The three lowest ³S levels of O⁶⁺, with the nucleus screened at κ = 0.04

Two electrons move in continuous space around a fixed nucleus of charge 8. In atomic units,
H = p₁²/2 + p₂²/2 − 8exp(−0.04r₁)/r₁ − 8exp(−0.04r₂)/r₂ + 1/r₁₂.
The ³S sector has L = 0, even parity and antisymmetry in the positions of 1 and 2. Its continuum starts at E∞, the screened 1s energy of O⁷⁺. Enclose its lowest levels E₁ ≤ E₂ ≤ E₃, relative to the binding energies Bₖ = E∞ − Eₖ, taking the bound on E₄ from a homotopy.

Bounds and the final ranges are rounded outwards (lower ends down, upper ends up), but Ritz values along the path to the nearest. Gaps, shortfalls and margins come from the printed numbers, unless stated otherwise.

The start. Dropping 1/r₁₂ leaves H(0), two electrons in −8exp(−0.04r)/r. Counting nodes in interval arithmetic gives −31.681196028 ≤ E∞ ≤ −31.681196027. Every other orbital lies above −7.7, and twice that exceeds E∞, so below E∞ one electron stays in 1s. Screening raises a level by between 0 and 0.32:
orbital | Coulomb | screened ≥ | Coulomb + 0.32
2s | −8.0000 | −7.6849 | −7.6800
3s | −3.5556 | −3.2462 | −3.2356
4s | −2.0000 | −1.6985 | −1.6800
5s | −1.2800 | −0.9882 | −0.9600
6s | −0.8889 | −0.6084 | −0.5689
7s | −0.6531 | −0.3853 | −0.3331
8s | −0.5000 | −0.2462 | −0.1800
Adding E∞, the lowest ³S levels of H(0) are at least −39.367 (1s2s), −34.928 (1s3s), −33.380 (1s4s), −32.670 (1s5s), −32.290 (1s6s), −32.067 (1s7s) and −31.928 (1s8s).

The homotopy. H(t) = H(0) + t/r₁₂ increases with t, so a lower bound on a level holds for all later t. Each step picks a t at which level j is still under the known bound ρ on level j + 1, and bounds level j by Temple's inequality, Eⱼ ≥ ⟨H⟩ − σ²/(ρ − ⟨H⟩), for a function of 93 terms with variance σ². It starts from H(0)'s level 6, and rounds each bound down:
t | known | ⟨H(t)⟩ | σ² | new
1 | E₆ ≥ −32.067 | −32.0995 | 2.48e-5 | E₅ ≥ −32.101
1 | E₅ ≥ −32.101 | −32.3951 | 4.85e-4 | E₄ ≥ −32.397
So the index falls from 6 to 4, and that level's Ritz value at t = 1 is −32.397.

The lowest Ritz values along the path, in the homotopy's space of 93 terms:
t | E₁ | E₂ | E₃ | E₄ | E₅
0 | −39.366 | −34.927 | −33.380 | −32.669 | −32.290
0.25 | −38.993 | −34.742 | −33.271 | −32.598 | −32.240
0.5 | −38.626 | −34.561 | −33.165 | −32.529 | −32.192
0.75 | −38.266 | −34.384 | −33.061 | −32.462 | −32.145
1 | −37.911 | −34.211 | −32.961 | −32.397 | −32.100

Temple and Lehmann. Take the bound on E₄ as ρ = −32.397. No level lies between E₃ and ρ, so (H − E₃)(H + 32.397) ≥ 0. Any ψ with ⟨H⟩ < −32.397 and variance σ² then gives E₃ ≥ ⟨H⟩ − σ²/(−32.397 − ⟨H⟩). Temple's bound uses the third Rayleigh–Ritz function, and Lehmann's the function that maximizes the right-hand side, among
ψ = P(Ω) exp(−8r₁ − 1.8r₂) + P(Ω − 2) exp(−12r₁ − 12r₂) − (1 ↔ 2),
where each P(n) is any polynomial of degree n in r₁, r₂, r₁₂ (absent for n < 0). The table gives the Ritz upper bound, that function's variance, the two lower bounds, and the gap from Lehmann to Ritz.
Ω | terms | Ritz | σ² | Temple | Lehmann | gap/B₃ | seconds
1 | 4 | 0.7 | 631 | – | – | – | 0.02
2 | 10 | −30.6 | 222 | – | – | – | 0.03
3 | 21 | −32.96044 | 0.00393 | −32.9675 | −32.9638 | 0.0026 | 0.2
4 | 38 | −32.96058 | 0.00300 | −32.9660 | −32.96127 | 5.4e-4 | 0.2
5 | 63 | −32.960615 | 2.42e-4 | −32.96105 | −32.96077 | 1.2e-4 | 0.8
6 | 97 | −32.960616 | 6.09e-5 | −32.96073 | −32.960651 | 2.7e-5 | 1
7 | 142 | −32.9606165 | 1.19e-5 | −32.960638 | −32.9606218 | 4.1e-6 | 3
8 | 199 | −32.96061657 | 1.70e-6 | −32.9606196 | −32.96061730 | 5.7e-7 | 6
Up to Ω = 2 the Ritz value exceeds −32.397, so no lower bound is given. Interval arithmetic certifies −32.96061730 ≤ E₃ ≤ −32.96061657, and the upper bound gives the scale B₃ ≈ 1.279.

A certificate of 10 terms:
ψ = (1 − 6.267r₂ − 0.1164r₁₂ + 8.055r₂² − 0.0003027r₁r₁₂ + 0.1004r₁₂² − 2.503r₂³ − 0.03111r₁₂³ + 0.003927r₂r₁₂³) exp(−8r₁ − 1.8r₂) + (1.201r₂r₁₂) exp(−12r₁ − 12r₂) − (1 ↔ 2)
has ⟨H⟩ ≈ −32.96039 and σ² ≈ 0.00190. Subtracting 0.00190/0.56339 gives E₃ ≥ −32.9638, which is 0.0025 B₃ short of the upper bound. Refitting without each term in turn, with unrounded coefficients, multiplies the shortfall by 300, 330, 5.1, 350, 1.0, 2.8, 390, 1.7, 1.2, 1.8.

What mattered for E₃. With the space at Ω = 6 restricted in one way at a time, the unrounded bounds lie this far from the unrounded Ritz value at Ω = 8, in units of B₃:
restriction | terms | Ritz above | Lehmann below
full space | 97 | 1.0e-7 | 2.7e-5
without exp(−12r₁ − 12r₂) | 84 | 3.6e-7 | 1.3e-4
no r₁₂ in P | 34 | 1.3e-4 | 0.0062
even powers of r₁₂ in P | 58 | 2.0e-5 | 0.0038
P linear in r₁₂ | 59 | 2.0e-6 | 6.1e-4
P quadratic in r₁₂ | 76 | 1.8e-7 | 6.5e-5

Level 2. The lower bound on E₃, rounded down, now serves as ρ = −32.97, with
ψ = P(Ω) exp(−8r₁ − 2.3r₂) + P(Ω − 2) exp(−12r₁ − 12r₂) − (1 ↔ 2).
Ω | terms | Ritz | σ² | Temple | Lehmann | gap/B₂ | seconds
1 | 4 | −32.1 | 212 | – | – | – | 0.03
2 | 10 | −34.206 | 0.224 | −34.39 | −34.225 | 0.0075 | 0.05
3 | 21 | −34.21109 | 0.00477 | −34.2150 | −34.2125 | 5.6e-4 | 0.2
4 | 38 | −34.21114 | 4.38e-4 | −34.21150 | −34.21137 | 9.1e-5 | 0.3
5 | 63 | −34.211144 | 1.84e-4 | −34.21130 | −34.211194 | 2.0e-5 | 0.8
6 | 97 | −34.2111448 | 3.69e-5 | −34.211175 | −34.211156 | 4.4e-6 | 2
7 | 142 | −34.21114489 | 5.99e-6 | −34.2111498 | −34.2111463 | 5.6e-7 | 4
Up to Ω = 1 the Ritz value exceeds −32.97, so no lower bound is given. At Ω = 2, by the unrounded values, Lehmann gives up about 0.0026 in ⟨H⟩ to cut σ² from 0.224 to 0.0262. So −34.2111463 ≤ E₂ ≤ −34.21114489, and the upper bound gives the scale B₂ ≈ 2.530.

A certificate of 9 terms:
ψ = (1 − 5.78r₂ − 0.133r₁₂ + 5.45r₂² − 0.00243r₁r₁₂ + 0.0917r₁₂² − 0.449r₂³ − 0.0162r₁₂³) exp(−8r₁ − 2.3r₂) + (1.37r₂r₁₂) exp(−12r₁ − 12r₂) − (1 ↔ 2)
has ⟨H⟩ ≈ −34.21099 and σ² ≈ 0.00468. Subtracting 0.00468/1.24099 gives E₂ ≥ −34.2148, which is 0.0014 B₂ short of the upper bound. Refitted without each term in turn, the shortfall grows by factors of 40, 50, 4.9, 28, 1.0, 2.4, 2.7, 1.4, 1.9.

Uncertified moments of three trial functions for E₂, where a cusp is the mean logarithmic slope of ψ at contact:
function | Ritz, Ω = 2 | Lehmann, Ω = 2 | Ritz, Ω = 7
⟨r₁⟩ = ⟨r₂⟩ | 1.053 | 1.064 | 1.021
⟨r₁₂⟩ | 1.930 | 1.953 | 1.868
⟨1/r₁₂⟩ | 0.6593 | 0.6415 | 0.6831
cusp in r₁ (Kato's value: −8) | −7.987 | −8.000 | −8.000

Level 1. The lower bound on E₂, rounded down, now serves as ρ = −34.22, with
ψ = P(Ω) exp(−8r₁ − 4.5r₂) + P(Ω − 2) exp(−12r₁ − 12r₂) − (1 ↔ 2).
Ω | terms | Ritz | σ² | Temple | Lehmann | gap/B₁ | seconds
0 | 1 | −32.9 | 547 | – | – | – | 0.01
1 | 4 | −37.77 | 10.5 | −40.8 | −38.27 | 0.080 | 0.02
2 | 10 | −37.906 | 0.468 | −38.04 | −37.917 | 0.0018 | 0.04
3 | 21 | −37.91085 | 0.0176 | −37.9157 | −37.91107 | 3.5e-5 | 0.1
4 | 38 | −37.9109417 | 1.90e-4 | −37.910994 | −37.910955 | 2.1e-6 | 0.2
Up to Ω = 0 the Ritz value exceeds −34.22, so no lower bound is given. At Ω = 2, by the unrounded values, Lehmann gives up about 0.011 in ⟨H⟩ to cut σ² from 0.468 to 0.0794. So −37.910955 ≤ E₁ ≤ −37.9109417, and the upper bound gives the scale B₁ ≈ 6.230.

A certificate of 8 terms:
ψ = (1 − 3.62r₂ − 0.141r₁ + 0.458r₁r₂ − 0.447r₂r₁₂ − 0.367r₁r₁₂ + 0.161r₁₂² − 2.41r₂³) exp(−8r₁ − 4.5r₂) − (1 ↔ 2)
has ⟨H⟩ ≈ −37.91064 and σ² ≈ 0.00584. Subtracting 0.00584/3.69064 gives E₁ ≥ −37.9123, which is 2.2e-4 B₁ short of the upper bound. Refitted without each term in turn, the shortfall grows by factors of 57, 180, 1.5, 3.3, 11, 4.7, 4.2, 140.

Where the slack in E₁ is. By quadrature, each range of the larger distance holds these shares of the Ritz function's probability and variance:
max(r₁, r₂) | probability at Ω = 3 | σ² at Ω = 2 | σ² at Ω = 3
below 0.06 | < 0.1% | 4.1% | 8.3%
0.06 to 0.2 | 0.1% | 42.6% | 50.9%
0.2 to 0.8 | 53.2% | 41.0% | 27.6%
0.8 to 2 | 46.5% | 11.9% | 11.8%
above 2 | 0.2% | 0.4% | 1.4%

What the starting level buys:
start at t = 0 | steps in t | E₄ ≥ | margin over E₃'s upper bound, in B₃
E₄ ≥ −32.67 | none | −32.67 | 0.23
E₅ ≥ −32.29 | 1 | −32.398 | 0.44
E₆ ≥ −32.067 | 1, 1 | −32.397 | 0.44
E₇ ≥ −31.928 | 0.97, 1, 1 | −32.397 | 0.44

What follows. One unit of energy is about 27.211 eV, and the approximate values come from the lower ends. The last 2 columns show how far each lower bound falls short of the best upper one, divided by that level's scale.
k | Bₖ | ≈ Bₖ in eV | H(0) | Lehmann
1 | 6.2297456 to 6.2297590 | 170 | 0.23 | 2.1e-6
2 | 2.52994886 to 2.52995028 | 68.8 | 0.28 | 5.6e-7
3 | 1.27942054 to 1.27942128 | 34.8 | 0.33 | 5.7e-7
The fourth ³S level is bound by at most 0.72.